Frustration among twelve commuting Pauli strings on six qubits

Each site has a spin ½ with Pauli matrices X, Y, Z, and a string is a product of these. Using the relations among its commuting terms, find the lowest eigenvalue E₀ of
  (a) H = −4Z₁X₂ + 4X₄Z₅ − 2Y₁Y₂Z₃ + 2X₁Z₂Z₃ − 2Z₁X₃Y₆ + 2X₂X₃Y₆ + 5Y₄X₅Y₆ − 4Z₁X₂X₄Z₅ − 4Y₁Y₂Z₅Z₆ − 4Z₁X₃Y₄X₅ − 4Z₁Y₃Z₅X₆ + 5X₂Y₃Z₅X₆
  (b) H = 2Y₁Z₂ + Z₄Z₅ + 3Z₁Y₂Z₃ + Z₃Z₄Z₆ − 3Z₃Z₅Z₆ − 3Y₁Z₂Z₄Z₅ − X₁X₂Z₄Z₆ + 2X₁X₂Z₅Z₆ − 2Y₁Y₃Y₄X₅ − 3Z₂X₃Z₄Y₆ − 2Z₂X₃Z₅Y₆ + 2Z₃X₄X₅Y₆
  (c) H = 2Y₁Z₂ − 4Z₁X₂Z₃ − 4Y₁Y₃Y₆ + 5Z₂Y₃Y₆ + 3Z₃Z₄Z₆ + 4Z₃Z₅Z₆ + 3X₄Y₅Y₆ + 2Y₄X₅Y₆ − 2Y₁Y₃Y₄X₅ − 4Y₁X₃Z₄X₆ + 5Z₂X₃Z₄X₆ − 2Z₃X₄X₅X₆
  (d) H = 2X₁Z₂ + 5Z₄X₅ + 4Y₁Y₂X₃ − 3Z₂Y₃Y₆ − 3X₃Z₄Z₆ − 2X₄Y₅Y₆ − 2X₁Z₂Z₄X₅ − 5Z₁X₂Z₄Z₆ + 2X₁Z₃Z₄X₆ + 3X₁Z₃X₅X₆ − 5X₃Y₄Y₅X₆ − 3X₃X₄Z₅X₆

(a) Give each string the sign that H favours: g₁ = Z₁X₂, g₂ = −X₄Z₅, g₃ = Y₁Y₂Z₃, g₄ = −X₁Z₂Z₃, g₅ = Z₁X₃Y₆, g₆ = −X₂X₃Y₆, g₇ = −Y₄X₅Y₆, g₈ = Z₁X₂X₄Z₅, g₉ = Y₁Y₂Z₅Z₆, g₁₀ = Z₁X₃Y₄X₅, g₁₁ = Z₁Y₃Z₅X₆, g₁₂ = −X₂Y₃Z₅X₆. With the projectors uₖ = (1 − gₖ)/2,
  H = −42 + 8u₁ + 8u₂ + 4u₃ + 4u₄ + 4u₅ + 4u₆ + 10u₇ + 8u₈ + 8u₉ + 8u₁₀ + 8u₁₁ + 10u₁₂.

Where a product is −1, at least one factor is −1. Among the frustrated products are
  g₁g₃g₄ = (X₁Z₂Z₃)(−X₁Z₂Z₃) = −1, so u₁ + u₃ + u₄ ≥ 1
  g₁g₁₁g₁₂ = (X₂Y₃Z₅X₆)(−X₂Y₃Z₅X₆) = −1, so u₁ + u₁₁ + u₁₂ ≥ 1
  g₅g₇g₁₀ = (−Z₁X₃Y₄X₅)(Z₁X₃Y₄X₅) = −1, so u₅ + u₇ + u₁₀ ≥ 1
  g₂g₆g₇g₈g₁₀ = (X₂X₃X₄Z₅Y₆)(−Y₄X₅Y₆)(Z₁X₂X₄Z₅)(Z₁X₃Y₄X₅) = (X₂X₃Z₄Y₅)(Z₁X₂X₄Z₅)(Z₁X₃Y₄X₅) = (−Z₁X₃Y₄X₅)(Z₁X₃Y₄X₅) = −1, so u₂ + u₆ + u₇ + u₈ + u₁₀ ≥ 1
With weights 4, 4, 4 and 4 they add up to 8u₁ + 4u₂ + 4u₃ + 4u₄ + 4u₅ + 4u₆ + 8u₇ + 4u₈ + 8u₁₀ + 4u₁₁ + 4u₁₂ ≥ 16. No coefficient exceeds H's, so E₀ ≥ −42 + 16 = −26.

The strings g₁, g₂, g₃, g₅, g₇ and g₉ are independent, so some state has g₁ = −1, g₂ = g₃ = g₅ = g₇ = g₉ = 1. In it
  g₄ = −g₁g₃ = 1
  g₆ = −g₁g₅ = 1
  g₈ = −g₁g₂ = 1
  g₁₀ = −g₅g₇ = −1
  g₁₁ = g₃g₅g₉ = 1
  g₁₂ = −g₁g₃g₅g₉ = 1
It pays for g₁ and g₁₀, and has energy −42 + 8 + 8 = −26. The bounds meet, so E₀ = −26.

(b) Let g₁ = −Y₁Z₂, g₂ = −Z₄Z₅, g₃ = −Z₁Y₂Z₃, g₄ = −Z₃Z₄Z₆, g₅ = Z₃Z₅Z₆, g₆ = Y₁Z₂Z₄Z₅, g₇ = X₁X₂Z₄Z₆, g₈ = −X₁X₂Z₅Z₆, g₉ = Y₁Y₃Y₄X₅, g₁₀ = Z₂X₃Z₄Y₆, g₁₁ = Z₂X₃Z₅Y₆, g₁₂ = −Z₃X₄X₅Y₆. Then
  H = −25 + 4u₁ + 2u₂ + 6u₃ + 2u₄ + 6u₅ + 6u₆ + 2u₇ + 4u₈ + 4u₉ + 6u₁₀ + 4u₁₁ + 4u₁₂.

Among the frustrated products are
  g₂g₁₀g₁₁ = (−Z₂X₃Z₅Y₆)(Z₂X₃Z₅Y₆) = −1, so u₂ + u₁₀ + u₁₁ ≥ 1
  g₁g₃g₅g₈ = (X₁X₂Z₃)(Z₃Z₅Z₆)(−X₁X₂Z₅Z₆) = (X₁X₂Z₅Z₆)(−X₁X₂Z₅Z₆) = −1, so u₁ + u₃ + u₅ + u₈ ≥ 1
  g₃g₄g₆g₈ = (Z₁Y₂Z₄Z₆)(Y₁Z₂Z₄Z₅)(−X₁X₂Z₅Z₆) = (X₁X₂Z₅Z₆)(−X₁X₂Z₅Z₆) = −1, so u₃ + u₄ + u₆ + u₈ ≥ 1
  g₃g₅g₆g₇ = (−Z₁Y₂Z₅Z₆)(Y₁Z₂Z₄Z₅)(X₁X₂Z₄Z₆) = (−X₁X₂Z₄Z₆)(X₁X₂Z₄Z₆) = −1, so u₃ + u₅ + u₆ + u₇ ≥ 1
  g₆g₉g₁₁g₁₂ = (Z₂Y₃X₄Y₅)(Z₂X₃Z₅Y₆)(−Z₃X₄X₅Y₆) = (Z₃X₄X₅Y₆)(−Z₃X₄X₅Y₆) = −1, so u₆ + u₉ + u₁₁ + u₁₂ ≥ 1
With weights 2, 2, 2, 2 and 2 they add up to 2u₁ + 2u₂ + 6u₃ + 2u₄ + 4u₅ + 6u₆ + 2u₇ + 4u₈ + 2u₉ + 2u₁₀ + 4u₁₁ + 2u₁₂ ≥ 10, so E₀ ≥ −25 + 10 = −15.

The strings g₁, g₂, g₃, g₄, g₉ and g₁₀ are independent, so some state has g₁ = g₂ = g₃ = g₄ = g₉ = g₁₀ = 1. In it
  g₅ = g₂g₄ = 1
  g₆ = g₁g₂ = 1
  g₇ = −g₁g₃g₄ = −1
  g₈ = −g₁g₂g₃g₄ = −1
  g₁₁ = −g₂g₁₀ = −1
  g₁₂ = g₁g₉g₁₀ = 1
It pays for g₇, g₈ and g₁₁, and has energy −25 + 2 + 4 + 4 = −15. The bounds meet, so E₀ = −15.

(c) Let g₁ = −Y₁Z₂, g₂ = Z₁X₂Z₃, g₃ = Y₁Y₃Y₆, g₄ = −Z₂Y₃Y₆, g₅ = −Z₃Z₄Z₆, g₆ = −Z₃Z₅Z₆, g₇ = −X₄Y₅Y₆, g₈ = −Y₄X₅Y₆, g₉ = Y₁Y₃Y₄X₅, g₁₀ = Y₁X₃Z₄X₆, g₁₁ = −Z₂X₃Z₄X₆, g₁₂ = Z₃X₄X₅X₆. Then
  H = −40 + 4u₁ + 8u₂ + 8u₃ + 10u₄ + 6u₅ + 8u₆ + 6u₇ + 4u₈ + 4u₉ + 8u₁₀ + 10u₁₁ + 4u₁₂.

Among the frustrated products are
  g₃g₈g₉ = (−Y₁Y₃Y₄X₅)(Y₁Y₃Y₄X₅) = −1, so u₃ + u₈ + u₉ ≥ 1
  g₆g₇g₁₂ = (−Z₃X₄X₅X₆)(Z₃X₄X₅X₆) = −1, so u₆ + u₇ + u₁₂ ≥ 1
With weights 4 and 4 they add up to 4u₃ + 4u₆ + 4u₇ + 4u₈ + 4u₉ + 4u₁₂ ≥ 8, so E₀ ≥ −40 + 8 = −32.

The strings g₁, g₂, g₃, g₅, g₆ and g₇ are independent, so some state has g₁ = g₂ = g₃ = g₅ = g₆ = g₇ = 1. In it
  g₄ = g₁g₃ = 1
  g₈ = g₅g₆g₇ = 1
  g₉ = −g₃g₅g₆g₇ = −1
  g₁₀ = g₃g₅ = 1
  g₁₁ = g₁g₃g₅ = 1
  g₁₂ = −g₆g₇ = −1
It pays for g₉ and g₁₂, and has energy −40 + 4 + 4 = −32. The bounds meet, so E₀ = −32.

(d) Let g₁ = −X₁Z₂, g₂ = −Z₄X₅, g₃ = −Y₁Y₂X₃, g₄ = Z₂Y₃Y₆, g₅ = X₃Z₄Z₆, g₆ = X₄Y₅Y₆, g₇ = X₁Z₂Z₄X₅, g₈ = Z₁X₂Z₄Z₆, g₉ = −X₁Z₃Z₄X₆, g₁₀ = −X₁Z₃X₅X₆, g₁₁ = X₃Y₄Y₅X₆, g₁₂ = X₃X₄Z₅X₆. Then
  H = −39 + 4u₁ + 10u₂ + 8u₃ + 6u₄ + 6u₅ + 4u₆ + 4u₇ + 10u₈ + 4u₉ + 6u₁₀ + 10u₁₁ + 6u₁₂.

Among the frustrated products are
  g₂g₉g₁₀ = (X₁Z₃X₅X₆)(−X₁Z₃X₅X₆) = −1, so u₂ + u₉ + u₁₀ ≥ 1
  g₂g₁₁g₁₂ = (−X₃X₄Z₅X₆)(X₃X₄Z₅X₆) = −1, so u₂ + u₁₁ + u₁₂ ≥ 1
  g₄g₅g₇g₁₀ = (Z₂Z₃Z₄X₆)(X₁Z₂Z₄X₅)(−X₁Z₃X₅X₆) = (X₁Z₃X₅X₆)(−X₁Z₃X₅X₆) = −1, so u₄ + u₅ + u₇ + u₁₀ ≥ 1
With weights 4, 6 and 2 they add up to 10u₂ + 2u₄ + 2u₅ + 2u₇ + 4u₉ + 6u₁₀ + 6u₁₁ + 6u₁₂ ≥ 12, so E₀ ≥ −39 + 12 = −27.

The strings g₁, g₂, g₃, g₄, g₅ and g₆ are independent, so some state has g₁ = g₂ = g₃ = g₄ = g₅ = g₆ = 1. In it
  g₇ = g₁g₂ = 1
  g₈ = g₁g₃g₅ = 1
  g₉ = g₁g₄g₅ = 1
  g₁₀ = −g₁g₂g₄g₅ = −1
  g₁₁ = g₅g₆ = 1
  g₁₂ = −g₂g₅g₆ = −1
It pays for g₁₀ and g₁₂, and has energy −39 + 6 + 6 = −27. The bounds meet, so E₀ = −27.